Exactly solvable pieces for the SU(3) Heisenberg model on a partly diamond-decorated Union Jack lattice, J = (3/4, 1, 2/3, 1)

SU(3) spins, each with three colours, sit on the infinite Union Jack lattice with each bond of one kind replaced by a bonded pair of sites, each joined to both its ends. Its 2D cell has ten sites (A, B, C1 to C8), and A(1,0) is A shifted by (1,0) cells. Each cell's 22 bonds form four symmetry classes:
class 1, J₁ = 3/4: A–A(1,0), A–A(0,1) (original bonds, making a connected net)
class 2, J₂ = 1: A–C1, A–C2, A–C3, A–C4, A–C5, A–C6, A–C7, A–C8 (making eight-arm stars)
class 3, J₃ = 2/3: B–C1(0,−1), B–C2, B–C3(1,−1), B–C4, B–C5(0,−1), B–C6(1,−1), B–C7(1,0), B–C8(1,0) (making eight-arm stars)
class 4, J₄ = 1: C1–C5, C2–C4, C3–C6, C7–C8 (making dimers)
H = Σ J Pᵢⱼ counts each bond once, and Pᵢⱼ swaps two sites' colours. Bound the ground-state energy per site, e.

Decimal bounds are rounded outwards (lower ones down, upper ones up). Gaps and percentages come from the printed numbers.

Let pₖ be the mean of ⟨P⟩ over class k. The classes have 1/5, 4/5, 4/5 and 2/5 bonds per site, so e = (3/20)p₁ + (4/5)p₂ + (8/15)p₃ + (2/5)p₄. An operator inequality on a small piece, averaged over its symmetry copies, constrains p₁, p₂, p₃ and p₄ in any state. Minimizing e under such constraints gives a lower bound. A piece's sites are numbered as listed. The sum C of all swaps within a set equals Σ (column − row) over the boxes of its Young diagram, which has at most three rows, and subsets' diagrams combine by the Littlewood–Richardson rule. Diagrams are given by row lengths, in the order of the C terms.

Single bonds allow −1 ≤ p₁, p₂, p₃, p₄ ≤ 1, so e ≥ −113/60, with the optimum p = (−1, −1, −1, −1).

Stars.
(a) On the eight-arm star {A, C1, C2, C3, C4, C5, C6, C7, C8}, P₁₂+P₁₃+P₁₄+P₁₅+P₁₆+P₁₇+P₁₈+P₁₉ = C(1…9) − C(2…9) has minimum −2, at [4,4,1] [4,4] (C = 6, 8), [5,3,1] [5,3] (C = 8, 10), [6,2,1] [6,2] (C = 12, 14) and others, and next −1. Its eight bonds of class 2 give 8p₂ ≥ −2, which the last optimum's −8 violates.
(b) The eight-arm star {B, C2, C4, C1(0,−1), C5(0,−1), C7(1,0), C8(1,0), C3(1,−1), C6(1,−1)} has the levels of (a). Its eight bonds of class 3 give 8p₃ ≥ −2, which the last optimum's −8 violates.
(c) On the twelve-arm star {A, C1, C2, C3, C4, C5, C6, C7, C8, A(1,0), A(−1,0), A(0,1), A(0,−1)}, P₁₂+P₁₃+P₁₄+P₁₅+P₁₆+P₁₇+P₁₈+P₁₉+P₁,₁₀+P₁,₁₁+P₁,₁₂+P₁,₁₃ = C(1…13) − C(2…13) has minimum −2, at [6,6,1] [6,6] (C = 22, 24), [7,5,1] [7,5] (C = 24, 26), [8,4,1] [8,4] (C = 28, 30) and others, and next −1. Its four class-1 and eight class-2 bonds give 4p₁ + 8p₂ ≥ −2, which the last optimum's −12 violates.
By p₄ ≥ −1, (a), (b) and (c), e = (2/5)p₄ + (1/16)(8p₂) + (1/15)(8p₃) + (3/80)(4p₁ + 8p₂) ≥ −2/5 − 1/8 − 2/15 − 3/40 = −11/15, now at p = (0, −1/4, −1/4, −1).

Simplices gain nothing, as p = (0, −1/4, −1/4, −1) still satisfies both inequalities kept for these pieces: 2p₃ + p₄ ≥ −3, from equal weights on the triangle {C1, C5, B(0,1)}; and 2p₂ + p₄ ≥ −3, from equal weights on the triangle {A, C1, C5}.

Complete multipartite pieces.
(d) On the square {A, B, C2, C4} (opposite corners first), P₁₃+P₁₄+P₂₃+P₂₄ = C(1…4) − C(3,4) − C(1,2) has minimum −2, at [2,1,1] [2] [1,1] (C = −2, 1, −1) and [2,2] [2] [2] (C = 0, 1, 1), up to swapping like groups of sites, and next 0, for example at [2,1,1] [1,1] [1,1] (C = −2, −1, −1). Its bonds 1–3, 1–4 (class 2) and 2–3, 2–4 (class 3) give 2p₂ + 2p₃ ≥ −2, which the last optimum's −1 satisfies.
They gain nothing, as p = (0, −1/4, −1/4, −1) still satisfies both inequalities kept for these pieces. The other is 4p₁ ≥ −2, from equal weights on the square {A, A(1,1), A(1,0), A(0,1)} (opposite corners first).

Pieces with weighted inner bonds gain nothing, as p = (0, −1/4, −1/4, −1) still satisfies all 22 inequalities kept for these pieces, which aren't listed here.

Trial states give upper bounds.
A group of n sites, antisymmetrized in n colours, has P = −1 inside. Between groups of n and m sites with s colours in common, ⟨P⟩ = s/(nm).
Colour {A, C4} with 1,2, {B, C2} with 1,3, {C1, C5} with 2,3, {C3, C6} with 2,3 and {C7, C8} with 2,3, and repeat in every cell. Then p₁ = 1/2, p₂ = (−1 + 7 × 1/4)/8 = 3/32, p₃ = (−1 + 7 × 1/4)/8 = 3/32 and p₄ = (3 × (−1) + 1/4)/4 = −11/16, so e ≤ −3/40 = −0.075.
Colour {A, C2, C4} with 1,2,3, {B, C1(0,−1), C5(0,−1)} with 1,2,3, {C3, C6} with 1,2 and {C7, C8} with 1,2, and repeat in every cell. Then p₁ = 1/3, p₂ = (2 × (−1) + 6 × 1/3)/8 = 0, p₃ = (2 × (−1) + 6 × 1/3)/8 = 0 and p₄ = −1, so e ≤ −7/20 = −0.35.
Random colours have e = 113/180, and the second state gains 44/45 on that.

Each row keeps the pieces above it, except in the last column. Gaps run from the exact fractions above to the −7/20 of the second state, relative to that gain.
pieces added | inequalities kept for these pieces (the strongest for each left side) | e ≥ | gap | e ≥ from these and single bonds
single bonds | 8 | −1.8834 | 157% | −1.8834
stars | 12 | −0.7334 | 39% | −0.7334
simplices | 2 | −0.7334 | 39% | −1.8834
complete multipartite pieces | 2 | −0.7334 | 39% | −1.2750
pieces with weighted inner bonds | 22 | −0.7334 | 39% | −1.3500
The last column also rests on:
  4p₂ + 4p₃ + p₄ ≥ −5, from weights 3 (2–3, 2–4) and 1 (1–2, 1–3, 1–4) on the braced square {C1, C5, A, B(0,1)}
  for complete multipartite pieces, e = (4/15)p₂ + (2/5)p₄ + (4/15)(2p₂ + 2p₃) + (3/80)(4p₁) ≥ −4/15 − 2/5 − 8/15 − 3/40 = −51/40
  for pieces with weighted inner bonds, e = (3/20)p₁ + (4/15)p₂ + (4/15)p₄ + (2/15)(4p₂ + 4p₃ + p₄) ≥ −3/20 − 4/15 − 4/15 − 2/3 = −27/20
Of the inequalities kept in all rows together, 30 aren't printed above, as no bound in the table needs them.

So −0.7334 ≤ e ≤ −0.3500. The second state leaves slack 0 in p₄ ≥ −1, 2 in (a), 2 in (b) and 10/3 in (c). Multiplied by 2/5, 1/16, 1/15 and 3/80, that is 0%, 32.6%, 34.8% and 32.6% of the gap of 23/60. With e ≤ −7/20, single bonds and the lettered inequalities force −0.250 ≤ p₂ ≤ 0.417; −0.250 ≤ p₃ ≤ 0.469; p₄ ≤ −0.041. Separable pairs have p₄ ≥ 0, so there are entangled bonds in class 4.

With unweighted pieces alone, the bound depends on the number of colours as follows:
colours | inequalities that decide | e ≥
2 | 8p₂ ≥ −1 (eight-arm star); 4p₁ + 8p₂ ≥ −1 (twelve-arm star); 2p₃ + p₄ ≥ 0 (triangle); 2p₂ + p₄ ≥ 0 (triangle) | −1/15
3 | p₄ ≥ −1 (bond); 8p₂ ≥ −2 (eight-arm star); 8p₃ ≥ −2 (eight-arm star); 4p₁ + 8p₂ ≥ −2 (twelve-arm star) | −11/15
4 | p₄ ≥ −1 (bond); 8p₂ ≥ −3 (eight-arm star); 8p₃ ≥ −3 (eight-arm star); 4p₁ + 8p₂ ≥ −3 (twelve-arm star) | −9/10
5 | p₄ ≥ −1 (bond); 8p₂ ≥ −4 (eight-arm star); 8p₃ ≥ −4 (eight-arm star); 4p₁ + 8p₂ ≥ −4 (twelve-arm star) | −16/15
6 | p₄ ≥ −1 (bond); 8p₂ ≥ −5 (eight-arm star); 8p₃ ≥ −5 (eight-arm star); 4p₁ + 8p₂ ≥ −5 (twelve-arm star) | −37/30
8 | p₄ ≥ −1 (bond); 8p₂ ≥ −7 (eight-arm star); 8p₃ ≥ −7 (eight-arm star); 4p₁ + 8p₂ ≥ −7 (twelve-arm star) | −47/30